Which operators carry a lower bound: 7 electrons in 6 orbitals of the radical [BH]C=C=S

The radical C₂H₂BS (SMILES [BH]C=C=S, with its heavy atoms numbered from the left). It lies in the xy plane. Bond lengths in Å: C3–S 1.58. We keep 7 electrons in 6 localized ROHF/6-31G orbitals of the doublet, and freeze the other 28. Filled in the mean field: 1 = s(S), 2 = π(C3–S), 3 = πz(C3–S). Half filled: 4 = π*(C3–S). Empty: 5 = p(B), 6 = πz*(C3–S).

Let a_p and b_p remove an up and a down electron from orbital p, and E_pq = a_p†a_q + b_p†b_q. Then H = Σ h_pq E_pq + ½ Σ (pq|rs) (E_pq E_rs − δ_qr E_ps) is defined by these rounded integrals, with h_pq = h_qp and (pq|rs) = (qp|rs) = (rs|pq). Any others are set to zero. That can drop small repulsion integrals, apart from their mean field, which we add to h. With that and the rounding, this H is only a model of the active space. Energies are in millihartree.
h11 = −3025, h22 = −2628, h33 = −2562, h44 = −2117, h55 = −883, h66 = −2061, h12 = −21, h14 = −18, h15 = −14, h24 = 112, h36 = 180, h45 = −79
(11|11) = 558, (11|22) = 419, (11|33) = 400, (11|44) = 283, (11|55) = 116, (11|66) = 302, (22|22) = 423, (22|33) = 372, (22|44) = 344, (22|55) = 139, (22|66) = 335, (33|33) = 399, (33|44) = 324, (33|55) = 149, (33|66) = 359, (44|44) = 478, (44|55) = 191, (44|66) = 424, (55|55) = 479, (55|66) = 195, (66|66) = 472
(12|12) = 69, (13|13) = 63, (14|14) = 23, (16|16) = 29, (23|23) = 19, (24|24) = 78, (26|26) = 9, (34|34) = 9, (36|36) = 88, (45|45) = 5, (46|46) = 24
(11|12) = −5, (11|14) = −2, (11|15) = 3, (11|24) = −86, (11|25) = −4, (11|36) = −98, (11|45) = 12, (22|12) = 7, (22|15) = 2, (22|24) = −34, (22|36) = −32, (22|45) = 16, (33|12) = 2, (33|14) = 4, (33|15) = 2, (33|24) = −17, (33|36) = −32, (33|45) = 14, (44|12) = −2, (44|14) = 11, (44|15) = 2, (44|24) = 87, (44|25) = 7, (44|36) = 70, (44|45) = 22, (55|15) = −3, (55|24) = 30, (55|25) = −2, (55|36) = 34, (55|45) = −25, (66|14) = 6, (66|15) = 2, (66|24) = 63, (66|25) = 6, (66|36) = 75, (66|45) = 19
(12|14) = −38, (12|15) = −2, (12|24) = −2, (13|16) = −42, (13|23) = 2, (13|26) = −2, (13|46) = −2, (14|24) = 5, (14|36) = 3, (16|26) = 2, (16|46) = 3, (23|26) = −6, (23|34) = −3, (23|46) = 11, (24|25) = 5, (24|36) = 65, (24|45) = 5, (25|36) = 4, (26|34) = 9, (26|46) = 7, (34|46) = 9, (36|45) = 3

E₀ is the lowest energy of this finite-basis H for 7 electrons with total spin 1/2. ⟨H⟩ is linear in the moments γ_pq = ⟨E_pq⟩ and Γ(pq|rs) = ⟨E_pq E_rs⟩ − δ_qr γ_ps, the spin-free one- and two-electron reduced density matrices (RDMs). As H is real, we can take the state to be real, with γ_pq = γ_qp and Γ(pq|rs) = Γ(rs|pq) = Γ(qp|sr). Minimizing ⟨H⟩ over all values of the moments that meet a chosen set of necessary conditions is a semidefinite program, and gives a lower bound (the variational 2-RDM method, or bootstrap).

Our operators are the excitations E_pq, the triplet excitations M_pq = √6 b_p†a_q, the singlet pairs S_pq = b_q a_p + b_p a_q, the triplet pairs T_pq = √6 a_q a_p, the hole pairs S† and T†, and c_p = √2 a_p and c†. The square roots only clear fractions. Averaging a state over all directions of its spin leaves γ and Γ unchanged, so we always do so, for trial states too. Then γ and Γ determine the averages of our operators' products. Normal ordering gives
⟨E_pq†E_rs⟩ = δ_pr γ_qs + Γ(qp|rs)
⟨M_pq†M_rs⟩ = 3δ_pr γ_qs − Γ(qp|rs) − 2Γ(qs|rp)
⟨S_pq†S_rs⟩ = Γ(pr|qs) + Γ(ps|qr)
⟨T_pq†T_rs⟩ = Γ(pr|qs) − Γ(ps|qr)
For holes, add 2δ_pq w_rs + 2δ_rs w_pq − δ_ps w_rq − δ_rq w_ps to each Γ(pq|rs), where w = δ − γ.

The N-representability conditions that we impose are:
- Sum rules, two for the number of electrons and one for the total spin: R = Σ γ_pp − 7, R_pq = Σ_r Γ(pq|rr) − 6γ_pq and V = Σ Γ(pq|qp) + 12 are zero.
- Box bounds: 0 ≤ γ_pp ≤ 2, 0 ≤ Γ(pp|qq) ≤ 4, and any other γ is within ±1 and Γ within ±2.
- ⟨A†A⟩ ≥ 0 for each single operator A above.
- The square O†O has ⟨O†O⟩ ≥ 0 for every real combination O of the operators in a chosen basis, so that their moment matrix ⟨A†B⟩ is positive semidefinite. It has a block for each type of operator, and the constant 1 counts as type E. Complete blocks give the P (S, T), Q (S†, T†) and G (E, M) conditions.

This H is small enough to diagonalize, so we do that first. To make a trial state, we take the main kets of the exact lowest state, and optimize and round their amplitudes. This trial state, which we don't normalize, gives an upper bound. In its kets, pq creates the singlet pair a_p†b_q† + a_q†b_p†, pp creates a_p†b_p†, and a lone p creates a_p†.
ψ = 100|11 22 33 4⟩ − 11|11 22 66 4⟩ + 7|11 36 44 2⟩ − 5|11 22 34 6⟩ − 4|11 33 44 2⟩ − 3|11 44 66 2⟩ − 2|11 23 44 6⟩ + 2|11 33 66 2⟩ − |11 24 33 5⟩ − |11 33 66 4⟩ − |22 33 66 4⟩
Its energy is U ≈ −10933.805, and its correlation energy, counted from its first ket, is 21. The orbitals hold 2.00, 1.98, 1.96, 1.01, 0.00 and 0.04 electrons, each rounded separately. By the gap we mean U minus the lower bound, and by a gain or loss a rise or fall of the lower bound. We also use E₀ to judge our progress and decide when to stop.

We start with all 157 operators in the basis. The bound is then −10935.800, and the gap is 1.995. Adding the T1 and T2 conditions as well, ⟨O†O + OO†⟩ ≥ 0 for every cubic O, would leave 0.342. The question is which of our operators the bound needs, if we let the gap grow to a limit of about 6.3. Choices are made before rounding, and ties or very near ties are broken arbitrarily. Gains, losses and computed bounds follow from the rounded gaps, so a very small gain or loss shows as zero. Moments, matrix entries, weights and other diagnostics are each rounded from unrounded values, so they can disagree in the last digits, or show as zero when small. Numbers are computed in floating point unless they are called proved. Proved bounds are rounded outwards, and the windows between them come from the printed numbers, as do percentages. By the minimizer we mean the optimal moments, taken near their analytic centre if they aren't unique.

Leaving aside the smallest blocks:
block | operators | gap without it | gap with no other block
E | 37 | 39.1 | 35.6
M | 36 | 2.848 | 517
S | 21 | 3.26 | 2690
S† | 21 | 12.25 | 2395
T | 15 | 2.006 | 5781
T† | 15 | 3.25 | 5773

The dual solution is a certificate: it writes ⟨H⟩ as the bound plus nonnegative terms, such as weighted squares. A term's slack is its value in ψ, so the slacks add up to the gap and show where the bound, or ψ, falls short. In a tight certificate, an operator's square can therefore have a large weight only if the operator nearly annihilates ψ. A certificate's split into squares isn't unique, so squares that we quote in different places can come from different splits.

These are some of the certificate's main squares:
weight | operator | slack
165 | E36 + 0.62 E24 + 0.24 E44 + 0.74 + … | 0.30
69 | S23† − 0.31 S34† + 0.11 S46† + 0.1 S26† + … | 0.04
59 | T23† + 0.25 T34† + 0.07 T46† − 0.06 T13† + … | 0.02
40 | M26 + 0.27 M23 − 0.11 M46 − 0.09 M43 + … | 0.03
39 | S33† − 0.34 S36† + 0.12 S22† + 0.1 S66† + … | 0.01
25 | M36 − 0.29 M66 + 0.14 M24 + 0.14 M33 + … | 0.07
Since E36 puts an electron into the nearly full πz(C3–S), it nearly annihilates ψ, and its square averages to only 0.052 there.
To see why S23† and S46† go together, note that S23†|11 36 44 2⟩ = −S46†|11 22 33 4⟩ and S23†|11 23 44 6⟩ = 2 S46†|11 22 33 4⟩. In ψ, |11 36 44 2⟩, |11 23 44 6⟩ and |11 22 33 4⟩ have amplitudes 7, −2 and 100, so they cancel in S23† + 0.11 S46†. Its square averages to 0.00058 in ψ, against 0.013 for S23† alone.
Since T23† puts an electron into the nearly full π(C3–S), it nearly annihilates ψ, and its square averages to only 0.017 there.

Losses from leaving out sum rules instead: the R_pp → 0.327; the other R_pq → 0.000; the spin rules → 0.057; all but R → 0.812.

We first remove the whole of blocks T, c and c†, which leaves a gap of 2.006. We then try removing each operator in turn, and drop E13, E15, E31, E51, E53, E55, E56, M21, M52, M53, M56, S12, S13, S14, S15, S16, S15†, S55†, T13†, T15† and T16†, which add little. That leaves a gap of 2.036. From here we remove one operator at a time. Removing an operator is like adding an infinite ε to its diagonal entry in the moment matrix. As ε grows, the bound falls at the rate Z, the operator's diagonal entry in the certificate's Gram matrix. But Z shrinks as other operators take over, at first over the range r = −Z/(dZ/dε). So Zr is a rough guide to the loss. It is usually too low, and far too low if the others can't take over fully. One extra solve gives Z and r for every operator, from the interior-point solver's Hessian on the central path at a barrier weight of gap/200. The first time, we try every removal by solving again. After that we try the four with the least Zr, five at random, and those that lost least when last tried. We take the one that loses least, and the tables show it with a random sample of the others that we tried.

Next we remove these, with the gap after each: E21 → 2.038; E41 → 2.040; T25† → 2.043; M25 → 2.048; T45† → 2.051; E61 → 2.058; T56† → 2.065; S25 → 2.072; S11 → 2.081; S34 → 2.090; S35† → 2.100; M54 → 2.108; M13 → 2.117; M31 → 2.124.

With 95 operators left, the gap is 2.124. We try 12 removals, and show 7.
operator | Z | r | Zr | loss
E12 | 9.1 | 0.0014 | 0.013 | 0.016
S22 | 0.0066 | 2.6 | 0.017 | 0.015
S24 | 0.045 | 0.51 | 0.023 | 0.015
S66 | 10 | 0.032 | 0.32 | 0.92
S25† | 0.68 | 0.017 | 0.012 | 0.140
S45† | 0.023 | 0.90 | 0.021 | 0.042
T35† | 0.13 | 0.12 | 0.016 | 0.021
We remove S22, which takes a singlet pair from π(C3–S).
The new minimizer has Γ(25|25) = 0.018 (0.000 in ψ; coefficient 0 in ⟨H⟩) and Γ(45|55) = 0.0004 (0.0000 in ψ; coefficient −50 in ⟨H⟩, counting every term with this moment). For A = S55, B = S45 and C = S22,
⟨A†A⟩ = 2Γ(55|55) = 0.00011
⟨A†B⟩ = 2Γ(45|55) = 0.0007, ⟨B†B⟩ = Γ(44|55) + Γ(45|54) = 0.005
⟨A†C⟩ = 2Γ(25|25) = 0.036, ⟨B†C⟩ = 2Γ(24|25) = −0.05, ⟨C†C⟩ = 2Γ(22|22) = 3.93
So O = A − 0.2B − 0.01C has ⟨O†O⟩ = −0.00050, against 0.00040 in ψ.

Next we remove these, with the gap after each: M35 → 2.150; S24 → 2.158; E12 → 2.172; S23 → 2.185; M41 → 2.203.

With 89 operators left, the gap is 2.203. We try 10 removals, and show 6.
operator | Z | r | Zr | loss
E63 | 4.3 | 1.6 | 6.9 | 12.11
M51 | 0.0043 | 10 | 0.043 | 0.163
S26 | 0.64 | 0.028 | 0.018 | 0.029
S46 | 1.2 | 0.015 | 0.018 | 0.018
S56† | 0.012 | 1.7 | 0.020 | 0.028
T35† | 0.14 | 0.11 | 0.015 | 0.024
We remove S46, which takes a singlet pair from π*(C3–S) and πz*(C3–S).
The new minimizer has Γ(36|55) = −0.0033 (0.0000 in ψ; coefficient 68 in ⟨H⟩) and Γ(26|65) = 0.010 (0.000 in ψ; coefficient 0 in ⟨H⟩). For A = S35, B = S56, C = S46 and D = S26,
⟨A†A⟩ = Γ(33|55) + Γ(35|53) = 0.0016
⟨A†B⟩ = Γ(35|56) + Γ(36|55) = −0.0022, ⟨B†B⟩ = Γ(55|66) + Γ(56|65) = 0.0038
⟨A†C⟩ = Γ(34|56) + Γ(36|54) = 0.0061, ⟨B†C⟩ = Γ(45|66) + Γ(46|65) = −0.0009, ⟨C†C⟩ = Γ(44|66) + Γ(46|64) = 0.029
⟨A†D⟩ = Γ(23|65) + Γ(25|63) = 0.0001, ⟨B†D⟩ = Γ(25|66) + Γ(26|65) = 0.0051, ⟨C†D⟩ = Γ(24|66) + Γ(26|64) = −0.016, ⟨D†D⟩ = Γ(22|66) + Γ(26|62) = 0.035
So O = A + 0.6B − 0.3C − 0.2D has ⟨O†O⟩ = −0.0022, against 0.0027 in ψ.

Next we remove these, with the gap after each: E62 → 2.238; S56† → 2.257.

With 86 operators left, the gap is 2.257. We try 12 removals, and show 6.
operator | Z | r | Zr | loss
E16 | 16 | 0.0014 | 0.022 | 0.030
E23 | 27 | 0.014 | 0.38 | 0.563
M22 | 1.9 | 0.027 | 0.051 | 0.024
M23 | 3.8 | 0.0076 | 0.029 | 0.032
M32 | 0.82 | 0.079 | 0.065 | 0.122
S45† | 0.027 | 0.78 | 0.021 | 0.048
We remove M22, which flips the spin in π(C3–S).

With 85 operators left, the gap is 2.281. We try 14 removals, and show 8.
operator | Z | r | Zr | loss
E26 | 23 | 0.0067 | 0.15 | 0.137
M23 | 3.8 | 0.0073 | 0.028 | 0.025
M46 | 1.1 | 0.036 | 0.040 | 0.052
S26 | 0.33 | 0.045 | 0.015 | 0.078
S44 | 3.7 | 0.070 | 0.26 | 1.19
S56 | 4.1 | 0.0063 | 0.026 | 0.100
S25† | 0.74 | 0.023 | 0.017 | 0.134
S45† | 0.027 | 0.82 | 0.022 | 0.058
We remove M23, which moves an electron from πz(C3–S) to π(C3–S) and flips its spin.

Next we remove M33, which leaves a gap of 2.329.

With 83 operators left, the gap is 2.329. We try 10 removals, and show 6.
operator | Z | r | Zr | loss
M24 | 1.2 | 0.033 | 0.040 | 0.029
S24† | 25 | 0.028 | 0.70 | 152.8
S25† | 0.86 | 0.024 | 0.021 | 0.150
S45† | 0.028 | 0.85 | 0.024 | 0.068
S46† | 0.69 | 0.42 | 0.29 | 0.465
T35† | 0.15 | 0.12 | 0.018 | 0.040
We remove M24, which moves an electron from π*(C3–S) to π(C3–S) and flips its spin.
The new minimizer has Γ(12|45) = −0.42 (0.00 in ψ; coefficient 0 in ⟨H⟩), γ44 = 1.00, γ55 = 0.01, Γ(11|55) = 0.01, Γ(15|42) = 0.42, Γ(15|51) = −0.01, Γ(22|44) = 1.98 and Γ(24|42) = −0.98. For O = M15 − M24,
⟨O†O⟩ = [3γ55 − 2Γ(11|55) − Γ(15|51)] + [3γ44 − 2Γ(22|44) − Γ(24|42)] + 2[2Γ(12|45) + Γ(15|42)] = 0.02 + 0.02 − 0.84 = −0.80, against 0.046 in ψ.

Next we remove S35, which leaves a gap of 2.391.

With 81 operators left, the gap is 2.391. We try 12 removals, and show 7.
operator | Z | r | Zr | loss
E16 | 20 | 0.0018 | 0.036 | 0.093
E35 | 4.0 | 0.0080 | 0.032 | 0.047
M12 | 6.3 | 0.0037 | 0.023 | 16.11
S36 | 2.1 | 0.023 | 0.048 | 0.045
S44 | 3.9 | 0.069 | 0.27 | 1.78
S56 | 2.1 | 0.0090 | 0.019 | 0.070
T35† | 0.15 | 0.13 | 0.020 | 0.033
We remove T35†, which puts a triplet pair into πz(C3–S) and p(B).
The new minimizer has Γ(23|32) = −1.933 (−1.943 in ψ; coefficient 19 in ⟨H⟩) and Γ(25|33) = 0.043 (0.019 in ψ; coefficient 0 in ⟨H⟩). For A = T23†, B = T34†, C = T35† and D = T46†,
⟨A†A⟩ = 6 − 3γ22 − 3γ33 + Γ(22|33) − Γ(23|32) = 0.0157
⟨A†B⟩ = 3γ24 + Γ(23|34) − Γ(24|33) = −0.0109, ⟨B†B⟩ = 6 − 3γ33 − 3γ44 + Γ(33|44) − Γ(34|43) = 0.062
⟨A†C⟩ = 3γ25 + Γ(23|35) − Γ(25|33) = −0.0222, ⟨B†C⟩ = −3γ45 + Γ(33|45) − Γ(34|53) = 0.006, ⟨C†C⟩ = 6 − 3γ33 − 3γ55 + Γ(33|55) − Γ(35|53) = 0.126
⟨A†D⟩ = Γ(24|36) − Γ(26|34) = −0.192, ⟨B†D⟩ = 3γ36 + Γ(34|46) − Γ(36|44) = −0.041, ⟨C†D⟩ = Γ(34|56) − Γ(36|54) = −0.002, ⟨D†D⟩ = 6 − 3γ44 − 3γ66 + Γ(44|66) − Γ(46|64) = 2.92
So O = A + 0.2B + 0.2C + 0.07D has ⟨O†O⟩ = −0.0033, against 0.0055 in ψ.

Next we remove E35, which leaves a gap of 2.438.

With 79 operators left, the gap is 2.438. We try 13 removals, and show 7.
operator | Z | r | Zr | loss
E26 | 17 | 0.0077 | 0.13 | 0.134
M45 | 2.9 | 0.015 | 0.044 | 0.067
S56 | 2.1 | 0.0093 | 0.020 | 0.068
S66 | 8.7 | 0.041 | 0.36 | 1.56
S34† | 18 | 0.036 | 0.65 | 1.20
T12† | 22 | 0.0022 | 0.048 | 0.043
T14† | 11 | 0.0038 | 0.042 | 0.048
We remove T12†, which puts a triplet pair into s(S) and π(C3–S).
The new minimizer has γ66 = 0.056 (0.044 in ψ). For A = T12† and B = T36†,
⟨A†A⟩ = 6 − 3γ11 − 3γ22 + Γ(11|22) − Γ(12|21) = 0
⟨A†B⟩ = Γ(13|26) − Γ(16|23) = 0.0032, ⟨B†B⟩ = 6 − 3γ33 − 3γ66 + Γ(33|66) − Γ(36|63) = 0
So O = A − B has ⟨O†O⟩ = −0.0064, against 0.0084 in ψ.

Next we remove T14†, which leaves a gap of 2.489.

With 77 operators left, the gap is 2.489. We try 11 removals, and show 8.
operator | Z | r | Zr | loss
E14 | 17 | 0.0020 | 0.034 | 2.09
M32 | 0.87 | 0.090 | 0.078 | 0.140
M45 | 2.8 | 0.015 | 0.042 | 0.052
S36 | 2.0 | 0.023 | 0.046 | 0.048
S56 | 2.1 | 0.0092 | 0.019 | 0.067
S34† | 18 | 0.035 | 0.63 | 1.21
S45† | 0.028 | 0.87 | 0.024 | 0.060
S66† | 0.52 | 2.0 | 1.0 | 1.39
We remove S36, which takes a singlet pair from πz(C3–S) and πz*(C3–S).
The new minimizer has Γ(46|46) = −0.010 (−0.002 in ψ; coefficient 24 in ⟨H⟩) and Γ(44|44) = 0.012 (0.031 in ψ). For A = S66, B = S44, C = S36 and D = S33,
⟨A†A⟩ = 2Γ(66|66) = 0.0631
⟨A†B⟩ = 2Γ(46|46) = −0.0194, ⟨B†B⟩ = 2Γ(44|44) = 0.023
⟨A†C⟩ = 2Γ(36|66) = −0.0274, ⟨B†C⟩ = 2Γ(34|64) = −0.0017, ⟨C†C⟩ = Γ(33|66) + Γ(36|63) = 0.039
⟨A†D⟩ = 2Γ(36|36) = −0.427, ⟨B†D⟩ = 2Γ(34|34) = 0.001, ⟨C†D⟩ = 2Γ(33|36) = 0.112, ⟨D†D⟩ = 2Γ(33|33) = 3.87
So O = A + 0.7B + 0.4C + 0.1D has ⟨O†O⟩ = −0.0070, against 0.025 in ψ.

With 76 operators left, the gap is 2.537. We try 9 removals, and show 6.
operator | Z | r | Zr | loss
M45 | 2.6 | 0.016 | 0.042 | 0.048
M64 | 0.10 | 3.1 | 0.31 | 0.423
S55 | 84 | 0.0034 | 0.29 | 0.69
S56 | 2.0 | 0.010 | 0.020 | 0.071
S25† | 0.81 | 0.024 | 0.019 | 0.135
T24† | 11 | 0.0031 | 0.034 | 0.069
We remove M45, which moves an electron from p(B) to π*(C3–S) and flips its spin.
The new minimizer has Γ(46|65) = 0.032 (0.000 in ψ; coefficient 0 in ⟨H⟩), γ55 = 0.006, γ66 = 0.057, Γ(44|55) = 0.007, Γ(45|54) = 0.002, Γ(45|66) = −0.013 and Γ(66|66) = 0.032. For O = M45 + 0.5 M66,
⟨O†O⟩ = [3γ55 − 2Γ(44|55) − Γ(45|54)] + 0.25[3γ66 − 3Γ(66|66)] − [Γ(45|66) + 2Γ(46|65)] = 0.002 + 0.019 − 0.051 = −0.030, against 0.014 in ψ.

With 75 operators left, the gap is 2.585. We try 9 removals, and show 8.
operator | Z | r | Zr | loss
E32 | 0.88 | 0.076 | 0.067 | 0.159
M26 | 43 | 0.048 | 2.1 | 1.96
S26 | 0.35 | 0.052 | 0.018 | 0.058
S56 | 2.2 | 0.0086 | 0.019 | 0.058
S25† | 0.79 | 0.023 | 0.018 | 0.134
S45† | 0.030 | 0.81 | 0.024 | 0.049
T24† | 11 | 0.0032 | 0.035 | 0.059
T34† | 7.6 | 0.046 | 0.35 | 0.49
We remove S45†, which puts a singlet pair into π*(C3–S) and p(B). That makes E44 matter more: its loss rises from 24.02 to 56.4.
The new minimizer has Γ(24|25) = −0.06 (0.00 in ψ; coefficient 10 in ⟨H⟩). For A = S22† and B = S45†,
⟨A†A⟩ = 4 − 4γ22 + 2Γ(22|22) = 0.0082
⟨A†B⟩ = 2Γ(24|25) = −0.116, ⟨B†B⟩ = 2 − γ44 − γ55 + Γ(44|55) + Γ(45|54) = 1.00
So O = A + 0.1B has ⟨O†O⟩ = −0.0050, against 0.010 in ψ.

Next we remove these, with the gap after each: S26 → 2.673; S56 → 2.673; M14 → 2.738.

With 71 operators left, the gap is 2.738. We try 15 removals, and show 9.
operator | Z | r | Zr | loss
E33 | 12 | 0.0063 | 0.076 | 24.19
E54 | 0.14 | 1.8 | 0.25 | 0.51
M15 | 11 | 0.0041 | 0.045 | 23.57
M16 | 78 | 0.0049 | 0.38 | 0.95
M36 | 29 | 0.069 | 2.0 | 8.82
M55 | 0.72 | 0.043 | 0.031 | 19.99
M61 | 0.058 | 3.6 | 0.21 | 0.145
S25† | 0.74 | 0.025 | 0.019 | 0.153
T24† | 12 | 0.0030 | 0.036 | 0.070
We remove T24†, which puts a triplet pair into π(C3–S) and π*(C3–S).
The new minimizer has γ66 = 0.058 (0.044 in ψ) and Γ(22|44) = 1.973 (1.999 in ψ). For A = T24† and B = T36†,
⟨A†A⟩ = 6 − 3γ22 − 3γ44 + Γ(22|44) − Γ(24|42) = 0
⟨A†B⟩ = Γ(23|46) − Γ(26|43) = −0.007, ⟨B†B⟩ = 6 − 3γ33 − 3γ66 + Γ(33|66) − Γ(36|63) = 0
So O = A + B has ⟨O†O⟩ = −0.014, against 0.0029 in ψ.

Next we remove these, with the gap after each: T36† → 2.808; T26† → 2.923; M34 → 3.02.

With 67 operators left, the gap is 3.02. We try 12 removals, and show 6.
operator | Z | r | Zr | loss
E34 | 3.5 | 0.012 | 0.042 | 7.57
E44 | 41 | 0.013 | 0.53 | 67.2
E65 | 26 | 0.0080 | 0.21 | 0.28
M16 | 77 | 0.0050 | 0.39 | 1.22
M61 | 0.062 | 3.5 | 0.22 | 0.15
S33† | 36 | 0.076 | 2.7 | 136.0
We remove M61, which moves an electron from s(S) to πz*(C3–S) and flips its spin.
The new minimizer has Γ(11|66) = 0.13 (0.09 in ψ). For A = M16 and B = M61,
⟨A†A⟩ = 3γ66 − 2Γ(11|66) − Γ(16|61) = 0.0009
⟨A†B⟩ = −3Γ(16|16) = 0.146, ⟨B†B⟩ = 3γ11 − 2Γ(11|66) − Γ(16|61) = 5.81
So O = A − 0.03B has ⟨O†O⟩ = −0.0026, against 0.0024 in ψ.

With 66 operators left, the gap is 3.17. We try 9 removals, and show 8.
operator | Z | r | Zr | loss
E26 | 4.1 | 0.017 | 0.070 | 0.16
E34 | 3.7 | 0.012 | 0.044 | 8.02
E54 | 0.17 | 2.1 | 0.36 | 1.02
E63 | 4.4 | 1.8 | 7.9 | 14.40
M51 | 0.0046 | 9.4 | 0.043 | 1.99
M55 | 0.92 | 0.050 | 0.046 | 20.00
M66 | 2.5 | 0.11 | 0.28 | 0.30
S25† | 0.85 | 0.022 | 0.019 | 0.19
We remove E26, which moves an electron from πz*(C3–S) to π(C3–S). That makes the constant matter more: its loss rises from 7.50 to 22.86.
The new minimizer has Γ(16|61) = −0.066 (−0.044 in ψ; coefficient 29 in ⟨H⟩), Γ(16|62) = 0.015 (0.000 in ψ; coefficient 4 in ⟨H⟩), γ66 = 0.067 and Γ(26|62) = −0.052. For O = E16 − 0.6 E26,
⟨O†O⟩ = [γ66 + Γ(16|61)] + 0.36[γ66 + Γ(26|62)] − 1.2Γ(16|62) = 0.0010 + 0.0054 − 0.0180 = −0.0116, against 0.0016 in ψ.

Next we remove these, with the gap after each: S25† → 3.44; S33 → 3.61.

With 63 operators left, the gap is 3.61. We try 11 removals, and show 9.
operator | Z | r | Zr | loss
E34 | 2.7 | 0.015 | 0.041 | 8.02
E45 | 13 | 0.034 | 0.44 | 10.88
E46 | 40 | 0.23 | 9.2 | 1.92
E64 | 0.16 | 0.47 | 0.075 | 0.20
E65 | 23 | 0.0080 | 0.18 | 0.32
M15 | 7.3 | 0.010 | 0.073 | 23.41
M62 | 0.011 | 7.0 | 0.077 | 0.16
S66 | 3.5 | 0.11 | 0.39 | 1.59
T34† | 2.6 | 0.11 | 0.29 | 0.48
We remove M62, which moves an electron from π(C3–S) to πz*(C3–S) and flips its spin.
The new minimizer has Γ(22|66) = 0.100 (0.072 in ψ) and Γ(26|26) = −0.09 (−0.02 in ψ; coefficient 9 in ⟨H⟩). For A = M26, B = M43, C = M64 and D = M62,
⟨A†A⟩ = 3γ66 − 2Γ(22|66) − Γ(26|62) = 0.0463
⟨A†B⟩ = −2Γ(24|36) − Γ(26|34) = 0.322, ⟨B†B⟩ = 3γ33 − 2Γ(33|44) − Γ(34|43) = 2.95
⟨A†C⟩ = −3Γ(26|46) = 0.159, ⟨B†C⟩ = −3Γ(34|64) = 0.00, ⟨C†C⟩ = 3γ44 − 2Γ(44|66) − Γ(46|64) = 2.88
⟨A†D⟩ = −3Γ(26|26) = 0.267, ⟨B†D⟩ = −2Γ(23|46) − Γ(26|43) = 0.01, ⟨C†D⟩ = 3γ24 − 2Γ(24|66) − Γ(26|64) = 0.12, ⟨D†D⟩ = 3γ22 − 2Γ(22|66) − Γ(26|62) = 5.79
So O = A − 0.1B − 0.05C − 0.04D has ⟨O†O⟩ = −0.0088, against 0.011 in ψ.

Next we remove these, with the gap after each: M32 → 3.94; E65 → 4.07; M65 → 4.07; E64 → 4.15.

With 58 operators left, the gap is 4.15. We try 10 removals, and show 5.
operator | Z | r | Zr | loss
E16 | 29 | 0.0051 | 0.15 | 16.08
E32 | 0.64 | 0.077 | 0.049 | 15.94
M42 | 0.078 | 2.3 | 0.18 | 0.28
M55 | 0.90 | 0.053 | 0.048 | 20.00
T46† | 0.26 | 1.8 | 0.47 | 0.92
We remove M42, which moves an electron from π(C3–S) to π*(C3–S) and flips its spin. That makes S46† matter more: its loss rises from 0.47 to 1.20.
The new minimizer has Γ(33|66) = 0.06 (0.02 in ψ) and Γ(13|62) = 0.012 (0.000 in ψ; coefficient −4 in ⟨H⟩). For A = M12, B = M36, C = M42 and D = M63,
⟨A†A⟩ = 3γ22 − 2Γ(11|22) − Γ(12|21) = 0.0055
⟨A†B⟩ = −Γ(12|63) − 2Γ(13|62) = −0.0052, ⟨B†B⟩ = 3γ66 − 2Γ(33|66) − Γ(36|63) = 0.090
⟨A†C⟩ = −Γ(12|24) − 2Γ(14|22) = 0.114, ⟨B†C⟩ = −Γ(24|36) − 2Γ(26|34) = 0.164, ⟨C†C⟩ = 3γ22 − 2Γ(22|44) − Γ(24|42) = 2.99
⟨A†D⟩ = −Γ(12|36) − 2Γ(16|32) = 0.001, ⟨B†D⟩ = −3Γ(36|36) = 0.631, ⟨C†D⟩ = −2Γ(23|64) − Γ(24|63) = 0.01, ⟨D†D⟩ = 3γ33 − 2Γ(33|66) − Γ(36|63) = 5.75
So O = A + 0.6B − 0.07C − 0.07D has ⟨O†O⟩ = −0.0083, against 0.015 in ψ.

Next we remove these, with the gap after each: T34† → 4.84; S45 → 5.22; T23† → 5.63; T46† → 5.63.

With 53 operators left, the gap is 5.63. We try 12 removals, and show 7.
operator | Z | r | Zr | loss
E34 | 3.3 | 0.019 | 0.063 | 8.00
E43 | 0.71 | 0.81 | 0.58 | 0.87
E52 | 0.15 | 3.6 | 0.54 | 1.16
M11 | 33 | 0.0044 | 0.15 | 4.73
M44 | 0.18 | 2.3 | 0.41 | 0.57
M55 | 0.84 | 0.095 | 0.080 | 19.98
S55 | 33 | 0.0015 | 0.050 | 0.41
We remove S55, which takes a singlet pair from p(B).

Every removal that we try now would take the gap past our limit, so we stop. A check of all the removals shows that the cheapest, of S46†, would raise it to 6.51. We end with these 52 operators, for which the bound is −10939.85 and the gap is 6.04:
Block E: all but E12, E13, E15, E21, E26, E31, E35, E41, E51, E53, E55, E56, E61, E62, E64 and E65
Block M: M11, M12, M15, M16, M26, M36, M43, M44, M46, M51, M55, M63, M64, M66
Block S: S44, S66
Block S†: all but S15†, S25†, S35†, S45†, S55† and S56†

Losses don't add. Two operators that can stand in for each other lose more together than the sum, and two that need each other lose less. We try a random 40 of the 807 pairs that share an orbital or a block. These are the three that lose most relative to the sum, the two that lose least, and two more at random:
A | B | without A | without B | without both
E23 | E43 | 1.17 | 0.85 | 1.53
E24 | S44† | 67.3 | 54.7 | 283.2
E42 | E63 | 22.99 | 17.26 | 168.3
E44 | E66 | 270.1 | 222.5 | 330
M26 | S46† | 16.65 | 0.47 | 81.2
S44 | S46† | 3.94 | 0.47 | 4.72
S11† | S46† | 687 | 0.47 | 688

The sum-of-squares certificate for the conditions that we chose, rounded to rational numbers and verified in exact arithmetic, proves E₀ ≥ −10939.85. These are some of its main squares:
weight | operator | slack
173 | E36 − 0.53 E11 + 0.47 E24 + 1.93 + … | 1.1
93 | E66 + 0.88 E33 + 0.88 E44 − 5.52 + … | 0.3
55 | M26 − 0.15 M46 + 0.13 M16 − 0.11 M43 + … | 0.4
47 | E24 + 0.58 E44 − 0.49 E11 + 1.19 + … | 0.9
35 | M36 − 0.26 M66 − 0.11 M12 − 0.1 M63 + … | 0.1
15 | S33† − 0.31 S36† + 0.11 S66† + 0.09 S24† + … | 0.01
The sum E33 + E66 counts the electrons in πz(C3–S) and πz*(C3–S) together, and that number fluctuates much less than its parts: its variance is 0.0023 in ψ, against 0.068 for E66 alone.

With the trial state, we have proved −10939.85 ≤ E₀ ≤ −10933.80, a window of 6.05, or 29% of ψ's correlation energy. Our earlier diagonalization gave E₀ ≈ −10934.09, so the lower bound is off by 5.76 and the upper by 0.29.